Eleven strictly correlated electrons in a power-law dot with a power-law core

In the continuous plane, eleven electrons have a density ρ that is the sum of a part ∝ (1 + r²/4)⁻⁵, holding 2, and a part ∝ (1 + r²/16)⁻⁵, holding 9. Pairs at distance d repel with w = 1/d. V is the least mean repulsion of any plan, a joint distribution of the 11 positions with density ρ.

Bounds on V and on integrals are rounded outwards (lower ones down, upper ones up), and percentages come from the printed numbers. The tangent's constant term is rounded down.

For a closed-form bound, project each position stereographically to a unit vector X in three dimensions, with r = 1.3 on the equator. Then 1/d = cc′/|X − X′| for c² = 2.6/(1.69 + r²). By its tangent in |X − X′|² near 1.5², 1/|X − X′| is at least 0.7037 + 0.2963 X·X′. The pair sums are squares of Σc and ΣcX less self-terms, and a mean square is at least the squared mean. With ∫ρc ≥ 8.779, ∫ρc² ≤ 7.724 and |∫ρcX| ≥ 0.69, this gives V ≥ ½[0.7037(8.779² − 7.724) + 0.2963(0.69² − 7.724)] ≥ 23.3.

Upper bounds. The mean number N(r) within r is 1, 2, … at r = 0.508, 0.755, 0.974, 1.19, 1.42, 1.66, 1.94, 2.28, 2.72, 3.43. Cut ρ into 2200 thin annuli of equal weight, deal them into 200 equally likely configurations, optimize each one's angles and rotate it at random. Placing electrons at N(r) = t, 1 + t, 2 + t, … for 0 < t < 1 gives V ≤ 25.6069, the zigzag t, 2 − t, 2 + t, 4 − t, 4 + t, … gives 25.5151, and annealing the deal gives 25.4801 (7 s).

Lower bounds. Suppose w ≥ g = u(r) + u(r′) + Σ_{l≤L} K_l(r, r′) cos lθ at all radii and mutual angles θ, where each kernel K_l is positive semidefinite. Summed over all pairs and self-pairs, its term is a sum of squared multipole moments, which average at least those of ρ (zero for l > 0). So V ≥ 10∫ρu + ½∬ρρK₀ − ½Σ∫ρK_l(r, r). A semidefinite program finds g in 20 radial splines, and interval arithmetic checks it everywhere, lowering it slightly where needed. Gaps to the best plan are relative to its repulsion:
L | unknowns | V ≥ | gap | time | g at r = r′ = 1.5
0 | 210 | 19.0642 | 25% | 5 s | 0.333
1 | 420 | 23.6425 | 7.2% | 9 s | 0.467 + 0.185 cos θ
2 | 630 | 24.9857 | 1.9% | 10 s | 0.542 + 0.288 cos θ + 0.079 cos 2θ
3 | 840 | 25.3820 | 0.39% | 13 s | 0.587 + 0.357 cos θ + 0.128 cos 2θ + 0.037 cos 3θ
4 | 1050 | 25.4686 | 0.045% | 18 s | 0.612 + 0.395 cos θ + 0.159 cos 2θ + 0.057 cos 3θ + 0.014 cos 4θ
6 | 1470 | 25.4703 | 0.038% | 27 s | 0.616 + 0.401 cos θ + 0.164 cos 2θ + 0.061 cos 3θ + 0.017 cos 4θ + 0.002 cos 5θ
Terms of g under 0.0005 in size are left out.

So 25.4703 ≤ V ≤ 25.4801. What follows is uncertified.

The bound's derivative approximates the Kantorovich potential v = δV/δρ; a trap −v would balance the repulsion. The last three columns are averages over the best plan, for an electron at r and for the count within r:
r | N(r) | ρ | v − v(5) | r² × outward force | distance to nearest neighbour | count's variance
0.22 | 0.20 | 1.3 | 5.63 | 0.04 | 0.98 | 0.16
0.39 | 0.61 | 1.2 | 5.46 | 0.18 | 0.97 | 0.24
0.68 | 1.68 | 0.99 | 5.01 | 0.84 | 0.98 | 0.38
0.93 | 2.79 | 0.79 | 4.52 | 1.74 | 1.0 | 0.23
1.2 | 4.04 | 0.60 | 3.96 | 2.94 | 1.1 | 0.47
1.4 | 4.93 | 0.49 | 3.56 | 3.90 | 1.2 | 0.66
1.7 | 6.14 | 0.35 | 2.99 | 5.28 | 1.3 | 0.12
2 | 7.19 | 0.25 | 2.48 | 6.38 | 1.4 | 0.62
2.4 | 8.31 | 0.16 | 1.90 | 7.50 | 1.6 | 0.39
2.9 | 9.32 | 0.089 | 1.33 | 8.43 | 1.9 | 0.28
3.9 | 10.37 | 0.026 | 0.540 | 9.34 | 2.7 | 0.29
5 | 10.79 | 0.0065 | 0 | 9.71 | 3.7 | 0.17

How closely the rounded series for g follow w at r = r′ = 1.5:
θ | w | L = 1 | L = 2 | L = 4 | L = 6
15° | 2.554 | 0.646 | 0.889 | 1.179 | 1.198
30° | 1.288 | 0.627 | 0.831 | 1.027 | 1.035
45° | 0.871 | 0.598 | 0.746 | 0.837 | 0.838
60° | 0.667 | 0.560 | 0.647 | 0.666 | 0.666
75° | 0.548 | 0.515 | 0.548 | 0.543 | 0.545
90° | 0.471 | 0.467 | 0.463 | 0.467 | 0.469
105° | 0.420 | 0.419 | 0.399 | 0.419 | 0.420
120° | 0.385 | 0.375 | 0.359 | 0.385 | 0.385
150° | 0.345 | 0.307 | 0.332 | 0.342 | 0.344
180° | 0.333 | 0.282 | 0.333 | 0.333 | 0.333

Each program's dual is a relaxed pair distribution. In any plan 11 + 2⟨Σ_{i<j} cos lθ⟩ is a mean square, but these distributions need to keep it nonnegative only for l ≤ L:
l | L = 1 | L = 2 | L = 4 | L = 6 | plan
1 | 0.05 | 0.3 | 0.5 | 0.5 | 0.7
2 | −89 | 1.2 | 0.8 | 0.8 | 0.6
3 | 37 | −76 | 1.8 | 1.2 | 1.0
4 | 97 | 51 | 9 | 10 | 11
5 | −29 | 12 | −5 | 1.1 | 1.9
6 | −53 | 67 | 40 | 38 | 41

Some of the plan's configurations, as radii and angles from the outermost, with their repulsion before rounding:
3.2 at 0°, 2.9 at 81°, 2.5 at 284°, 2.3 at 152°, 2.2 at 218°, 1.3 at 38°, 1.2 at 331°, 1.1 at 106°, 0.92 at 260°, 0.85 at 180°, 0.16 at 24°: repulsion 25.8
3.9 at 0°, 2.8 at 85°, 2.7 at 277°, 2.0 at 150°, 2.0 at 212°, 1.4 at 33°, 1.4 at 329°, 0.98 at 99°, 0.96 at 262°, 0.69 at 180°, 0.27 at 2°: repulsion 25.6
3.8 at 0°, 3.7 at 99°, 2.2 at 289°, 2.2 at 168°, 1.8 at 229°, 1.5 at 49°, 1.3 at 345°, 1.2 at 113°, 0.72 at 276°, 0.69 at 182°, 0.35 at 47°: repulsion 25.5
4.8 at 0°, 3.2 at 102°, 2.4 at 283°, 1.9 at 165°, 1.7 at 224°, 1.6 at 45°, 1.4 at 342°, 1.1 at 108°, 0.78 at 279°, 0.58 at 183°, 0.42 at 29°: repulsion 25.3
6.6 at 0°, 3.0 at 108°, 2.4 at 285°, 1.8 at 168°, 1.7 at 47°, 1.6 at 227°, 1.5 at 344°, 1.1 at 108°, 0.79 at 284°, 0.52 at 186°, 0.48 at 28°: repulsion 25.0